A moment bootstrap for the t–J model on the tetrahelix at n = 2/3

Spin-½ electrons move on an infinite one-dimensional lattice, and the operators c are projected so that no site is doubly occupied. The bonds are of three types:
  α (first neighbours): j–(j+1), with t = 1, J = 1.5
  β (second neighbours): j–(j+2), with t = 0.25, J = 0.09
  γ (third neighbours): j–(j+3), with t = 0.25, J = 0.09
Each site has six bonds.

  H = Σ_bonds [−t T_ij + J(S_i·S_j − (1/4) n_i n_j)],

with T_ij = Σ_σ (c†_iσ c_jσ + h.c.), n_i = n_i↑ + n_i↓ and S_i the spin at i. There are n = 2/3 electrons per site, and e is the ground-state energy per site. Which families of operators raise the lower bound on e most?

Bounds on e are rounded outwards (lower ones down, upper ones up), and a tiny safety margin can shift even round values. Gaps and percentages come from the rounded bounds.

For any operators O_a, the matrix ⟨O_a† O_b⟩ is positive semidefinite. The expectation values (moments) of a ground state averaged over the symmetries of H obey this. So the least energy of all symmetric moments that do, and that have the given density, is a lower bound, which a sum of squares certifies. The equation of motion
  [c_3↑, H] = −0.25 [c_0↑ + c_1↑ + c_5↑ + c_6↑] − [c_2↑ + c_4↑] − 0.0225 [n_0 + n_1 + n_5 + n_6] c_3↑ + 0.045([S_0 + S_1 + S_5 + S_6]·σ c_3)↑ + 0.125 n_3 [c_0↑ + c_1↑ + c_5↑ + c_6↑] − 0.25(S_3·σ [c_0 + c_1 + c_5 + c_6])↑ − 0.375 [n_2 + n_4] c_3↑ + 0.75([S_2 + S_4]·σ c_3)↑ + 0.5 n_3 [c_2↑ + c_4↑] − (S_3·σ [c_2 + c_4])↑
suggests which O to try, with σ the Pauli matrices.

Positive density matrices on single bonds, kept throughout, give e ≥ −1.5601. At that optimum the amplitudes g = ⟨c†_i↑ c_j↑⟩ around a site have Σg² = 6 × 0.167² ≈ 0.167, within Pauli's limit ⟨n↑⟩(1 − ⟨n↑⟩) = 0.333 × 0.667 ≈ 0.222. Operators are taken from windows: those of radius 0 to 3, counted in bonds, around the sites 0 1 2 3 4 hold 5, 11, 17 and 23 sites. Taking as O every c_i and c†_i in the largest window gives −1.3768. That optimum has Σg² = 2 × 0.084² + 2 × 0.065² + 2 × 0.146² ≈ 0.065. The site is empty, spin up or spin down with probabilities 0.333, 0.3335 and 0.3335, and Cauchy–Schwarz limits Σg² to 0.333 × 0.3335 ≈ 0.111. With windows of radius 0, 1, 2 and 3 this bound is −1.4204, −1.3881, −1.3794 and −1.3768.

Upper bounds come from trial states. Uncorrelated sites, filled at random, have energy −14/75. A Fermi sea with one fixed spin direction on each site in a quadrupled cell (a net spin of 0.08 per site, densities that differ by up to 0.66 on equivalent sites) gives e ≤ −0.6264. Matrix-product states of bond dimension 16, 40 and 100 give e ≤ −1.0665, −1.0705 and −1.0716. A gap is the distance from a lower bound to −1.0716, relative to the energy −14/75 + 1.0716 ≈ 0.8849 gained over the uncorrelated sites.

Each round now tries every remaining family and keeps the best. One-site operators fill the window of radius 1, and the others that of radius 0, which has 9 bonds. Here a pair i, j is a bond; a triple i, j, k is any three connected sites; l is two bonds from i; ñ_i = n_i − 2/3. Adjoints and all spin components are included. The 5-site ρ is the density matrix of the sites 0 1 2 3 4. Trials above a size limit were skipped. Each entry is the rise of the rounded lower bound, in percent of the distance 0.3052 from −1.3768 to the upper bound, and 0 stands for anything under 0.05.
family | new moments at first | round 1 | round 2 | round 3 | round 4
{n_i, S_i, c†_i c_j} | 70 | 46.7 | 0.4 | 0 | 0
c_i c_j | 28 | 0 | 0 | 0 | 0
ñ_i c_j | 82 | 9.1 | 1.2 | 1.0 | 0.5
S_i c_j | 106 | 83.9 | 5.2 | kept | kept
S_i S_j | 17 | 19.5 | 0 | 0 | 0
c†_i c_j c_k | 467 | 7.7 | 3.1 | 2.0 | kept
ñ_i ñ_j c_k | 198 | 5.2 | 0.8 | 0.7 | not tried
c_i c_l | 2 | 0 | 0 | 0 | 0
ñ_i c_l | 22 | 0 | 0 | 0 | 0
S_i c_l | 23 | 0.7 | 0.2 | 0.2 | 0
5-site ρ | 279 | 85.5 | kept | kept | kept
Most of what S_i c_j offered in round 1 is also supplied by 5-site ρ. Most of what {n_i, S_i, c†_i c_j} offered in round 1 is also supplied by 5-site ρ.

In the ladder each row adds to those above it. The last columns are some uncertified means at one optimum. Sums and limits use their unrounded values.
added | moments | largest matrix | seconds for this solve alone | lower bound | gap | T_ij on α | S_i·S_j on α | n_i n_j on α | T_ij on β | T_ij on γ | Σg² | its Cauchy–Schwarz limit
bonds only | 10 | 2 | <0.1 | −1.5601 | 55% | 0.667 | −0.250 | 0.333 | 0.667 | 0.667 | 0.167 | 0.111
c_i | 29 | 23 | <0.1 | −1.3768 | 34% | 0.337 | −0.374 | 0.498 | 0.258 | 0.584 | 0.065 | 0.111
5-site ρ | 308 | 30 | 0.2 | −1.1159 | 5.0% | 0.518 | −0.221 | 0.397 | 0.391 | −0.001 | 0.053 | 0.111
S_i c_j | 361 | 41 | 0.3 | −1.1000 | 3.2% | 0.473 | −0.225 | 0.418 | 0.354 | 0.081 | 0.044 | 0.111
c†_i c_j c_k | 667 | 101 | 1 | −1.0940 | 2.5% | 0.479 | −0.221 | 0.412 | 0.344 | 0.079 | 0.044 | 0.111
ñ_i c_j | 720 | 119 | 1 | −1.0924 | 2.4% | 0.478 | −0.221 | 0.413 | 0.345 | 0.078 | 0.044 | 0.111
A spin with six neighbours has Σ_j S_i·S_j ≥ −2. In the row 'c_i', a site holds a spin with probability 0.667, which allows −1.334, yet the sum is −2.116. The later rows respect this to 0.01.

From the bound −1.0924 after round 4, leaving out c_i costs 0.0370; S_i c_j costs 0.0118; c†_i c_j c_k costs 0.0045; 5-site ρ costs 0.0027; ñ_i c_j costs 0.0016.

The gap 0.0208 of the best bound splits among the terms of H by the difference of their uncertified means:
term | coefficient per site | mean in the bound | in the best trial state | part of the gap
T_ij on α bonds | −1 | 0.47819 | 0.49566 | −0.017
S_i·S_j on α bonds | 1.5 | −0.22071 | −0.20875 | 0.018
n_i n_j on α bonds | −0.375 | 0.41271 | 0.40195 | 0.004
T_ij on β bonds | −0.25 | 0.34484 | 0.33976 | 0.001
T_ij on γ bonds | −0.25 | 0.07847 | 0.02649 | 0.013
S_i·S_j on γ bonds | 0.09 | −0.01603 | 0.00524 | 0.002
Three smaller terms, not listed, make up 0.00006.

Result: −1.0924 ≤ e ≤ −1.0716, a gap of 2.4%. The best mean-field energy found, −0.6264, is too high by 0.4452 to 0.4660.